A quantum dot of 17 unit cubes in three layers

Layer 1:
· · · · ·
· · · · ·
A B · · ·
· · · · ·

Layer 2:
· · · C ·
· · D E F
G H I J K
· · L M ·

Layer 3:
· · · N ·
· O · · ·
· P Q · ·
· · · · ·

Layers are stacked along z, with x to the right and y up the page. Bound the lowest eigenvalue λ of the continuum −∇² in the union of A to Q, with ψ = 0 on its surface. Is the seven-point finite-difference eigenvalue a bound here?

Bounds are rounded outwards (lower ones down, upper ones up). Gaps come from the printed bounds.

Enlarging the dot lowers λ, so the enclosing 5×4×3 box gives λ ≥ π²(1/25 + 1/16 + 1/9) ≥ 2.108. The ball of the same volume 17, with a radius just under 1.5951, lies lower too (Faber–Krahn), so λ ≥ π²/1.5951² ≥ 3.879. Along a wall-to-wall chord of length ℓ, the kinetic energy is at least π²/ℓ² per unit probability. Summed over the axis-parallel chords through a point, 1/ℓ² is 1/25 + 1/9 + 1/4 = 361/900 in I; 1/9 + 1/4 + 1/4 = 11/18 in P; 1/25 + 1/16 + 1 = 441/400 in J; 1/25 + 1/9 + 1 = 259/225 in H; 1/16 + 1/9 + 1 = 169/144 in E; 1/9 + 1/9 + 1 = 11/9 in D; and no less in A, B, C, F, G, K, L, M, N, O and Q. So λ ≥ 361π²/900 ≥ 3.958.

A plane section, which costs at least its own lowest level (certified separately), can replace two of the chords. Each cube then pays for its section and for the chord normal to it.

normal | sections and their lower bounds | a cheapest cube | λ ≥
x | DILQ 8.10; CEJMN 9.31; BHOP 9.35; AG, FK 12.33 | I: 8.10 + π²/25 | 8.49
y | ABGHIJKPQ 3.60; DEF 10.96; CN, LM 12.33; O 19.73 | J: 3.60 + π²/16 | 4.21
z | CDEFGHIJKLM 2.45; OPQ 9.58; AB 12.33; N 19.73 | H: 2.45 + π²/9 | 3.54

The inscribed 3×2×1 box DEFIJK gives λ ≤ 49π²/36 ≤ 13.44. A better trial state mixes the normalized ground states of four boxes, each extended by zero: u₁ on DEFIJK (3×2×1, level 13.44), u₂ on DEIJLM (2×3×1, level 13.44), u₃ on ABGH (2×1×2, level 14.81) and u₄ on HIPQ (2×1×2, level 14.81). Where they overlap, (∫uᵢuⱼ, ∫∇uᵢ·∇uⱼ) is (0.656, 7.92) for u₁u₂; (0.0671, 0.0973) for u₁u₄; (0.136, 0.151) for u₂u₄; (0.101, 0.500) for u₃u₄. These are rounded to the safe side, and ψ = 5u₁ + 10u₂ + 2u₃ + 8u₄ has ∫ψ² ≥ 288.96 and ∫|∇ψ|² ≤ 3527.024, so λ ≤ 12.21.

Hersch's method gives each shared face its own number p, and adds p∫ψ² over that face to the energy on one side and −p∫ψ² on the other, which changes nothing in total. Each cube then separates into intervals with these Robin coefficients at their ends (∞ at walls), and λ is at least the lowest cube's level. The table gives each interval's two coefficients and its ground state, with rounded constants and coordinates measured within the cube, and adds up the exact levels, each rounded down.

cube | x ends: ground state | y | z | level ≥
A | (∞, −1.3): sinh(0.978x) | (∞, ∞): sin(πy) | (∞, −0.6): sin(1.05z) | −0.96 + 9.86 + 1.10 = 10.00
B | (1.3, ∞): sin(2.12(1−x)) | (∞, ∞): sin(πy) | (∞, −2.1): sinh(2.03z) | 4.49 + 9.86 − 4.12 = 10.23
C | (∞, ∞): sin(πx) | (−2.4, ∞): sinh(2.36(1−y)) | (∞, 3.1): sin(2.47z) | 9.86 − 5.56 + 6.09 = 10.39
D | (∞, 0.6): sin(1.88x) | (−1.9, ∞): sinh(1.80(1−y)) | (∞, ∞): sin(πz) | 3.53 − 3.24 + 9.86 = 10.15
E | (−0.6, 1.5): 1 + 1.50(1−x) | (−0.6, 2.4): sin(0.473(1−y) + 0.19) | (∞, ∞): sin(πz) | 0.22 + 9.86 = 10.08
F | (−1.5, ∞): sinh(1.29(1−x)) | (−0.3, ∞): sin(1.35(1−y)) | (∞, ∞): sin(πz) | −1.66 + 1.82 + 9.86 = 10.02
G | (∞, −1.9): sinh(1.80x) | (∞, ∞): sin(πy) | (0.6, ∞): sin(1.88(1−z)) | −3.24 + 9.86 + 3.53 = 10.15
H | (1.9, −1.2): sinh(1.14x + 0.69) | (∞, ∞): sin(πy) | (2.1, 0.1): sin(1.15z + 0.50) | −1.31 + 9.86 + 1.33 = 9.88
I | (1.2, 1.2): cos(1.41x − 0.71) | (2, 1.9): cos(1.70y − 0.86) | (∞, 1.8): sin(2.25z) | 1.98 + 2.90 + 5.04 = 9.92
J | (−1.2, 1.8): sinh(1.15(1−x) + 0.75) | (1, 0.6): cos(1.18y − 0.70) | (∞, ∞): sin(πz) | −1.32 + 1.38 + 9.86 = 9.92
K | (−1.8, ∞): sinh(1.68(1−x)) | (∞, 0.3): sin(1.74y) | (∞, ∞): sin(πz) | −2.82 + 3.03 + 9.86 = 10.07
L | (∞, 0.9): sin(1.99x) | (∞, −2): sinh(1.92y) | (∞, ∞): sin(πz) | 3.97 − 3.67 + 9.86 = 10.16
M | (−0.9, ∞): sin(0.542(1−x)) | (∞, −1): y | (∞, ∞): sin(πz) | 0.29 + 9.86 = 10.15
N | (∞, ∞): sin(πx) | (∞, ∞): sin(πy) | (−3.1, ∞): sinh(3.09(1−z)) | 9.86 + 9.86 − 9.54 = 10.18
O | (∞, ∞): sin(πx) | (−3.1, ∞): sinh(3.09(1−y)) | (∞, ∞): sin(πz) | 9.86 − 9.54 + 9.86 = 10.18
P | (∞, −0.4): sin(1.26x) | (∞, 3.1): sin(2.47y) | (−0.1, ∞): sin(1.50(1−z)) | 1.59 + 6.09 + 2.26 = 9.94
Q | (0.4, ∞): sin(1.79(1−x)) | (∞, ∞): sin(πy) | (−1.8, ∞): sinh(1.68(1−z)) | 3.20 + 9.86 − 2.82 = 10.24

Hence λ ≥ 9.88, set by H, which beats the planes' 8.49. Subdividing tightens this. Each row below uses the optimal p on its grid for the lower bound, and Rayleigh–Ritz with piecewise triquadratic functions for the upper one. Graded parts grow as 1:3:5 from both ends.

parts per side | numbers p | functions | lower | upper | gap/upper | time
1 | 21 | 43 | 10.01 | 11.47 | 13% | 8 ms
2 equal | 288 | 663 | 10.35 | 11.27 | 8.2% | 40 ms
4 equal | 2784 | 6895 | 10.72 | 11.16 | 3.9% | 0.4 s
4 graded | 2784 | 6895 | 10.84 | 11.14 | 2.7% | 0.5 s
6 graded | 9936 | 25223 | 10.96 | 11.12 | 1.4% | 4.3 s

On a box, the seven-point Laplacian always underestimates λ. On this region it gives, in floating point:

spacing | inner points | eigenvalue | verdict
1/2 | 43 | 10.38 | too low
1/3 | 230 | 11.03 | inside the enclosure
1/4 | 663 | 11.18 | too high
1/6 | 2675 | 11.23 | too high
1/8 | 6895 | 11.21 | too high

It errs on both sides, so it is no bound of either kind.